Dicke model of 20 qubits with a diamagnetic term

N = 20 qubits with Pauli matrices X, Y, Z couple to an untruncated mode through q = a + a† and y = ΣXᵢ/√N. In units of a's quantum,
H = a†a + 0.125ΣZᵢ + 0.25q² + 0.5qy.
Enclose the ground energy E over all spin sectors, and ⟨q²⟩.

Bounds are rounded outwards (lower ones down, upper ones up), and product states' energies are rounded up. Gaps come from the printed numbers.

With |A|² = A†A, a†a = |a − a†|²/4 + q²/4 − 1/2, so the commuting coordinates x = (q, y) have the potential xᵀKx/4, with K = [2, 1; 1, 0]. The qubits' splitting is Δ = 0.25. If their total spin were an oscillator (Holstein–Primakoff), the squared frequencies would be the eigenvalues of diag(1, 0.25)(K + diag(0, 0.25)), so z² − 2.0625z − 0.125 = 0 and z ≈ −0.0589, 2.12. A negative root means that ⟨X⟩ = 0 is unstable at large N, so there is no estimate. A product state with ⟨X⟩ = 0.866, and each mode in its best Gaussian state, gives E ≤ −2.9178. Ritz's method on 1701 permutation-symmetric states about ⟨X⟩ = 0 gives E ≤ −2.9448, a gain of C ≈ 0.0270.

From below, subtract |A|²/4 for one operator A on each mode and each qubit, as if the ground state were a Gaussian in x.
For a: A = (a − a†) + 1.407q + 0.702y. Its commutator leaves (1.407 − 1)/2 = 0.2035.
For a qubit: A = −icY + 0.708(X − y/√20) + (0.142q + 0.085y)/√20. Its own X has the weight 0.708 + (0.085 − 0.708)/20 = 0.67685, so c = 0.25/0.67685 ≈ 0.36936 makes the commutator supply 0.125Z. In the sum over the group, Σ(X − y/√N)² = N − y² and its cross terms cancel, so the group costs 20(c² + 0.708²)/4 ≤ 3.1885.
Let W's rows be the linear forms in x that end each A. What is left of K is
K + diag(0, 0.708²) − WᵀW = [0.000187, 0.000216; 0.000216, 0.001235].
That is positive semidefinite, with the nonzero pivots 1.9e-4, 9.9e-4, so E ≥ 0.2035 − 3.1885 = −2.985.

With more digits, and with parts of W left out:
restriction | lower bound | gap/C | time
no x in the mode's A (adiabatic) | −3.626 | 25 | 20 ms
W diagonal | −3.626 | 25 | 20 ms
no q in the qubits' A | −2.985 | 1.5 | 20 ms
no y in the mode's A | −3.562 | 23 | 10 ms
no restriction | −2.9811 | 1.3 | 10 ms

Re-optimized squares give H + 0.05q² ≥ −2.7877 and H − 0.05q² ≥ −3.2266. Subtracting E ≤ −2.9448 and dividing shows 3.142 ≤ ⟨q²⟩ ≤ 5.636 in the ground state, where a's vacuum has 1.

With one thing changed, and C taken afresh in each row:
change | product state's ⟨X⟩ | its energy | oscillator estimate | E | gap/C
mode–qubit couplings × 0.25 | 0 | −2.2928932 | −2.2997822 | [−2.2997692, −2.2997683] | 1.3e-4
× 0.5 | 0 | −2.292893 | −2.324609 | [−2.324196, −2.324151] | 0.0014
× 0.75 | 0.458 | −2.3102 | unstable | [−2.4057, −2.3987] | 0.079
× 1.5 | 0.975 | −5.6956 | unstable | [−5.7249, −5.7039] | 2.5
× 2 | 0.992 | −9.9491 | unstable | [−9.9658, −9.9525] | 3.9
each N × 4 | 0.866 | −12.292 | unstable | [−12.354, −12.318] | 1.4
each N × 20 | 0.866 | −62.292 | unstable | [−62.353, −62.318] | 1.3